Cutting a C₂₀H₁₄ hydrocarbon with four hexagons into fragments: lower bounds in the Hubbard model

The molecule is C₂₀H₁₄, with the SMILES C=Cc1ccc2cc3cc4ccccc4cc3cc2c1. Its 20 carbons, numbered in that order, have one π orbital each, and the 23 bonds are 1–2–…–20, 3–20, 6–19, 8–17 and 10–15. The Hamiltonian is H = −Σ tᵢⱼhᵢⱼ + U Σ nᵢ↑nᵢ↓, where hᵢⱼ = Σσ (c†ᵢσ cⱼσ + h.c.) hops along a bond. The hopping tᵢⱼ is 1.1 on 1–2, 0.9 on 2–3, and 1 on the other bonds, with U = 4.

We bound E₀, the lowest energy of this finite lattice model with 20 π electrons, using interacting pieces of at most six atoms.

Bounds are rounded outwards (lower ones down, upper ones up), unless marked “about”. Gaps and percentages come from the printed numbers.

From above, the best determinant found, which breaks spin symmetry with |n↑ − n↓| up to 0.84, gives −10.615 and a matrix-product state of bond dimension 300 gives E₀ ≤ −12.947, with a hopping energy of −22.1. For a lower bound, put xᵢ = nᵢ − 1 and qᵢ = xᵢ²/2. Since Σxᵢ = 0, the on-site terms equal 4Σqᵢ. If H is cut into pieces, E₀ is at least the sum of their lowest eigenvalues, each taken over all electron numbers N and spins S (Anderson's bound).

Start with the stars (an atom and its neighbours). A piece that lies inside a larger one is dropped. Each term is shared equally among those of the 19 pieces that contain it. Like pieces share a row.

piece | how many | N, S | energy ≥
−1.1h₁₂ − 0.45h₂₃ + 4q₁ + 2q₂ + q₃ | 1 | 3, 1/2 | −1.2805
−0.45h₂₃ − 0.5(h₃₄ + h₃,₂₀) + 2q₂ + q₃ + (4/3)(q₄ + q₂₀) | 1 | 4, 1 | −1.0010
−(1/2)(h₃₄ + h₄₅) + q₃ + (4/3)(q₄ + q₅) | 4 | 3, 1/2 | −0.8247
−(1/2)(h₃,₂₀ + h₁₉,₂₀) + q₃ + q₁₉ + (4/3)q₂₀ | 5 | 3, 1/2 | −0.8558
−(1/2)(h₅₆ + h₆₇ + h₆,₁₉) + (4/3)(q₅ + q₇) + q₆ + q₁₉ | 6 | 4, 1 | −1.1152
−(1/2)(h₁₁,₁₂ + h₁₂,₁₃) + (4/3)(q₁₁ + q₁₂ + q₁₃) | 2 | 3, 1/2 | −0.7932

So E₀ ≥ −1.2805 − 1.0010 − 4×0.8247 − 5×0.8558 − 6×1.1152 − 2×0.7932 = −18.1369. The pieces' ground states disagree: ⟨h₅₆⟩ is 1.02 in {5, 6, 7, 19} but 1.32 in {4, 5, 6} (the trial state has 0.84), and ⟨q₃⟩ is 0.031 in {1, 2, 3} but 0.166 in {2, 3, 4, 20} (the trial state has 0.123). Moving a little of a term to the piece where it contributes the higher energy raises the sum.

The next table tunes the shares, then adds a free-electron piece that spans the whole graph (its minimum is −Σ|one-electron levels|), and then lets overlapping pieces trade terms Sᵢ·Sⱼ, xᵢxⱼ and longer hops that cancel in the sum. A linking piece is a bond that those rings miss, with its neighbours if that makes at most six.

pieces | how many | atoms in each | equal | tuned | free piece | trades | gap/hopping energy | seconds
bonds | 23 | 2 | −30.25 | −30.16 | −22.70 | −22.70 | 44% | 5.2
stars | 19 | 3–4 | −18.14 | −15.63 | −15.63 | −15.53 | 12% | 7.7
connected triples | 33 | 3 | −20.13 | −18.14 | −17.79 | −17.77 | 22% | 13
hexagons with linking pieces | 5 | 5–6 | −16.28 | −16.01 | −15.98 | −15.85 | 13% | 13
connected sets of four | 53 | 4 | −19.67 | −15.43 | −15.43 | −14.84 | 8.6% | 83
bonds with all their neighbours | 22 | 4–6 | −17.69 | −14.87 | −14.87 | −14.31 | 6.2% | 71

For the bonds with all their neighbours, the three steps remove 59%, 0% and 12% of the equal shares' gap. The stars end above the hexagons with linking pieces, although the latter have up to six atoms. Without the free piece, the tuned bonds do worse than simply dropping U, which gives about −27.47.

Here is a whole certificate on the stars, with the shares from the column “tuned” rounded. A piece's slack is its mean in the trial state less its bound.

piece | copies | N, S | energy ≥ | slack
−1.1h₁₂ − 0.5h₂₃ + 4(q₁ + q₂) − 0.1q₃ | 1 | 2, 0 or 4, 0 | −1.141 | 0.025
−0.4h₂₃ − 0.6h₃₄ − 0.7h₃,₂₀ + 4q₃ + 0.1q₄ + 1.2q₂₀ | 1 | 4, 1 | −1.088 | 0.188
−0.4h₃₄ − 0.5h₄₅ − 0.1q₃ + 3.3q₄ + 0.8q₅ | 1 | 3, 1/2 | −0.608 | 0.103
−0.3h₃,₂₀ − 0.2h₁₉,₂₀ + 0.2q₃ − 0.1q₁₉ + 2q₂₀ | 1 | 2, 0 or 4, 0 | −0.383 | 0.102
−0.5h₄₅ − 0.4h₅₆ + 0.6q₄ + 2.9q₅ − 0.1q₆ | 1 | 3, 1/2 | −0.675 | 0.116
−0.6h₅₆ − 0.8h₆₇ − 0.5h₆,₁₉ + 0.3q₅ + 4.1q₆ + 1.3q₇ − 0.1q₁₉ | 1 | 3, 1/2 or 5, 1/2 | −1.250 | 0.227
−0.2(h₆₇ + h₇₈) + 0.1q₆ + 1.7q₇ | 1 | 3, 1/2 | −0.269 | 0.078
−0.5h₆,₁₉ − 0.8(h₁₈,₁₉ + h₁₉,₂₀) − 0.1q₆ + 1.3q₁₈ + 4.2q₁₉ + 0.8q₂₀ | 1 | 3, 1/2 or 5, 1/2 | −1.400 | 0.270
−0.8(h₇₈ + h₈₉) − 0.5h₈,₁₇ + q₇ + 4.1q₈ + 1.1q₉ − 0.1q₁₇ | 1 | 3, 1/2 or 5, 1/2 | −1.411 | 0.256
−0.2(h₈₉ + h₉,₁₀) + 1.6q₉ + 0.1q₁₀ | 1 | 3, 1/2 | −0.280 | 0.079
−0.5h₈,₁₇ − 0.8(h₁₆,₁₇ + h₁₇,₁₈) − 0.1q₈ + 1.1q₁₆ + 4.1q₁₇ + 1.2q₁₈ | 1 | 4, 1 | −1.390 | 0.256
−0.8h₉,₁₀ − 0.7h₁₀,₁₁ − 0.5h₁₀,₁₅ + 1.3q₉ + 4.1q₁₀ + 0.4q₁₁ − 0.1q₁₅ | 1 | 3, 1/2 or 5, 1/2 | −1.347 | 0.248
−0.3h₁₀,₁₁ − 0.4h₁₁,₁₂ − 0.1q₁₀ + 2.6q₁₁ + 0.5q₁₂ | 1 | 2, 0 or 4, 0 | −0.495 | 0.095
−0.5h₁₀,₁₅ − 0.7h₁₄,₁₅ − 0.8h₁₅,₁₆ − 0.1q₁₀ + 0.4q₁₄ + 4.1q₁₅ + 1.3q₁₆ | 1 | 3, 1/2 or 5, 1/2 | −1.347 | 0.248
−0.6h₁₁,₁₂ − 0.5h₁₂,₁₃ + q₁₁ + 3.7q₁₂ − 0.2q₁₃ | 1 | 2, 0 or 4, 0 | −0.787 | 0.122
−0.5h₁₂,₁₃ − 0.6h₁₃,₁₄ − 0.2q₁₂ + 3.7q₁₃ + q₁₄ | 1 | 2, 0 or 4, 0 | −0.787 | 0.122
−0.4h₁₃,₁₄ − 0.3h₁₄,₁₅ + 0.5q₁₃ + 2.6q₁₄ − 0.1q₁₅ | 1 | 2, 0 or 4, 0 | −0.495 | 0.096
−0.2(h₁₅,₁₆ + h₁₆,₁₇) + 0.1q₁₅ + 1.6q₁₆ | 1 | 3, 1/2 | −0.280 | 0.079
−0.2(h₁₇,₁₈ + h₁₈,₁₉) + 1.5q₁₈ | 1 | tie, 2 to 4 electrons | −0.304 | 0.079

So E₀ ≥ −1.141 − 1.088 − 0.608 − 0.383 − 0.675 − 1.250 − 0.269 − 1.400 − 1.411 − 0.280 − 1.390 − 1.347 − 0.495 − 1.347 − 0.787 − 0.787 − 0.495 − 0.280 − 0.304 = −15.737. The slacks add up to 2.789, which is this certificate's gap up to rounding, and 10% of that lies in the piece on {6, 18, 19, 20}. The best entry in the table of all the cuts gives −14.31 ≤ E₀ ≤ −12.947.